Stark shift of thioketene at 20 kV/cm

Treat thioketene (SMILES C=C=S) as a rigid rotor with principal axes a, b and c, ignoring nuclear spin. Its calculated dipole (B3LYP/def2-SVPD) is 1.13 D along the a axis. With no angular momentum about the field, a state is a function of the field's direction n = (x, y, z) in the frame (a, b, c). In GHz, with its rounded rotational constants, a coupling of 0.5034 per D·kV/cm and L = −i n×∇ on the unit sphere,

H = 283 L_x² + 5.613 L_y² + 5.504 L_z² − 11.4x.

Bound its lowest eigenvalue E, and how well 20 kV/cm orients the dipole. All claims are about this model, not about experiment.

Bounds, including derived ones and any figure marked "at least", are rounded outwards (lower ones down, upper ones up). Gaps and percentages come from the printed bounds.

The field term alone gives E ≥ −11.4. To use the kinetic energy, take Barta's bound E ≥ min Hψ/ψ with ψ = exp(k·n). The linear part of this local energy is (11.117k_x − 11.4)x, when k_y = k_z = 0, and the rest is −283(n×k)_x² − 5.613(n×k)_y² − 5.504(n×k)_z². Cancelling the linear part, with k ≈ (1.03, 0, 0), proves E ≥ −5.91. The better choice k = (0.74, 0, 0) has

Hψ/ψ ≈ −3.1734x − 3.014y² − 3.0737z².

Add 3.074(x² + y² + z² − 1), which is zero, and complete the squares:

3.074(x − 0.5162)² + 0.06001y² + 0.0003212z² − 3.893.

Done in exact fractions, this gives E ≥ −3.894.

From above, k = (0.86, 0, 0) has |⟨n⟩| = coth 2|k| − 1/(2|k|) = 0.484858, with |k| = 0.860000, and energy (0.484858/0.860000)(5.5585·0.86² − 11.4·0.86). Hence E ≤ −3.209.

For a convergent ladder, keep the spherical harmonics up to J, and within the rest replace the field term by its minimum, −11.4. That lowers H and leaves only shell J + 1 coupled; higher shells lie above 5.504(J + 2)(J + 3) − 11.4. At J = 0 the coupled levels solve E = −11.4²/[3(−0.28 − E)], the rest of shell 1 lies at 277.10 and 277.21, and the bound is the least of all these.

J | lower | Ritz (upper) | gap/|E| | time
0 | −6.8 | 0 | 210% | 4 ms
1 | −3.32 | −3.05 | 8.3% | 4 ms
2 | −3.2353 | −3.2323 | 0.093% | 5 ms
3 | −3.234783 | −3.234771 | 0.00037% | 6 ms
4 | −3.2347817 | −3.2347816 | 3.1×10⁻⁶% | 8 ms

So the exponentials miss E by 20% from below and 0.80% from above, and the ladder passes them at J = 1 and J = 2. Second-order perturbation theory, −(11.4²/11.117)/3 = −3.897, is too low by at least 0.66. Harmonic libration about the field, with quanta 11.20 and 11.31, gives half their sum less 11.4, or −0.145, too high by at least 3.0.

E is concave in the field, and its slope against the relative field is −11.4⟨cos⟩, for the angle between dipole and field. At 19.8 and 20.2 kV/cm it is at least −3.17933 and −3.29054, against at most −3.23478 midway. So (−3.17933 + 3.23478)/0.01 ≤ 11.4⟨cos⟩ ≤ (−3.23478 + 3.29054)/0.01, and for thioketene ⟨cos⟩ lies in [0.4864, 0.4892]. The next eigenvalue of this H, 11.117 above E without a field, lies in [12.77209, 12.77210] by the last row's matrices, which is 16.0068 to 16.0069 above it.

Gaps and ratios use the printed bounds unless stated. Intermediate decimals and uncertified values are each rounded from full precision, but the libration estimate uses the printed ones. The comparisons with E use the table's best bounds, which are tighter than the worked exponentials'.